Three-photon Rabi model with a Kerr term: can a converged truncation be trusted?

A doublet (σz = ±1, σ₊ = σ₋† = |↑⟩⟨↓|) couples to an untruncated oscillator a. In units of a's quantum,
H = a†a + 0.5σz + 0.003125a†²a² + 0.05(a³ + a†³)(σ₊ + σ₋).
Among the states that H connects to |0,↓⟩ (no quanta), the lowest level seems to settle when a few are kept. Is that plateau the sector's ground energy?

Bounds are rounded outwards (lower ones down, upper ones up). Gaps and percentages come from the printed numbers, and the percentage for the plateau is rounded up.

a³σ₊ annihilates |0,↓⟩, and a†³σ₊ and a†³σ₋ alternately generate |0,↓⟩, |3,↑⟩, |6,↓⟩, |9,↑⟩, |12,↓⟩, …. In this chain d(n) = ⟨n|H|n⟩ and β(n) = ⟨n−1|H|n⟩², counting sites from 0.
|6j,↓⟩: d(2j) = 6j − 0.5 + 0.003125(6j)(6j−1) = 0.1125j² + 5.98125j − 0.5, β(2j) = 0.0025(6j)(6j−1)(6j−2).
|6j+3,↑⟩: d(2j+1) = (6j+3) + 0.5 + 0.003125(6j+3)(6j+2) = 0.1125j² + 6.09375j + 3.51875, β(2j+1) = 0.0025(6j+3)(6j+2)(6j+1).
Thus d = −0.5, 3.51875, 5.59375, 9.725, 11.9125, 16.15625, 18.45625, 22.8125, … and β = 0, 0.015, 0.3, 1.26, 3.3, 6.825, 12.24, 19.95, ….

Cut after sites 1, 2, 3, 4, 6 and 8, the chain gives the upper bounds −0.50372904, −0.50377517, −0.50377613, −0.50377616, −0.50377616 and −0.50377616.

Further along, a flat wave of alternating sign has about this energy:
n | (d(n) + d(n+1))/2 | β(n+1) | β(n+2) | mean d minus both √β
2 | 7.659375 | 1.26 | 3.3 | 4.72
4 | 14.034375 | 6.825 | 12.24 | 7.92
10 | 34.509375 | 81.84 | 107.1 | 15.1
20 | 73.134375 | 595.665 | 686.4 | 22.5
40 | 167.259375 | 4539.315 | 4882.5 | 30.0
100 | 584.634375 | 68858.265 | 70930.8 | 55.9
200 | 1730.259375 | 545416.515 | 553611.3 | 248
400 | 5709.009375 | 4341633.015 | 4374222.3 | 1534

For any weight q > 0, a link can lower the energy by at most qψ(n)² + (β/q)ψ(n−1)², by a completed square. So H ≥ diag R, with R(n) = d(n) − q(n) − β(n+1)/q(n+1) and q(0) = 0. The weights q(2j) = 0.0025(6j)(6j−1) and q(2j+1) = 0.0025(6j+3)(6j+2) give
R(2j) = 0.1125j² + 5.98125j − 0.5 − 0.0025(6j)(6j−1) − (6j+1) = 0.0225j² − 0.00375j − 1.5,
R(2j+1) = 0.1125j² + 6.09375j + 3.51875 − 0.0025(6j+3)(6j+2) − (6j+4) = 0.0225j² + 0.01875j − 0.49625.
So the lowest energy is E ≥ R(0) = −1.5.

Now keep up to 14 sites exact. Beyond site 13, R(n) ≥ R(14) = −0.42375 ≥ x = −0.50379, so there the pivots of H − x, eliminated inwards by p(n) = d(n) − x − β(n+1)/p(n+1), are at least q(n). From q(14) = 4.305, rounding down:
p(13): 44.63504 − 172.2/4.305 → 4.63504
p(12): 39.94129 − 137.085/4.63504 → 10.36549
p(11): 37.30379 − 107.1/10.36549 → 26.97142
p(10): 32.72254 − 81.84/26.97142 → 29.68821
p(9): 30.19754 − 60.9/29.68821 → 28.14622
p(8): 25.72879 − 43.875/28.14622 → 24.16996
p(7): 23.31629 − 30.36/24.16996 → 22.06018
p(6): 18.96004 − 19.95/22.06018 → 18.05569
p(5): 16.66004 − 12.24/18.05569 → 15.98213
p(4): 12.41629 − 6.825/15.98213 → 11.98925
p(3): 10.22879 − 3.3/11.98925 → 9.95354
p(2): 6.09754 − 1.26/9.95354 → 5.97095
p(1): 4.02254 − 0.3/5.97095 → 3.97229
p(0): 0.00379 − 0.015/3.97229 → 0.00001
All are positive, so E ≥ −0.50379. Each row below is a separate certificate, whose pivots keep more digits than the worked ones. With S = d(0) − E ≈ 0.00378:
last site kept | lower (pivots) | upper (chain cut there) | gap/S | time
1 | −1.49 (tail) | −0.50 | 262 | 5 ms
3 | −1.42 (tail) | −0.50 | 243 | 5 ms
5 | −1.31 (tail) | −0.50 | 214 | 6 ms
7 | −1.16 (tail) | −0.50 | 175 | 6 ms
10 | −0.90 | −0.50 | 106 | 7 ms
13 | −0.5037761662 | −0.5037761661 | 2.6e-8 | 7 ms
(tail): set by the least R further out.

So the plateau is the lowest level, to within 0.0002% of S. The last trial state peaks on site 0, |0,↓⟩, with ⟨a†a⟩ ≈ 0.00290 and ⟨σz⟩ ≈ −0.998 (uncertified). The first bound is short by 26355% of S.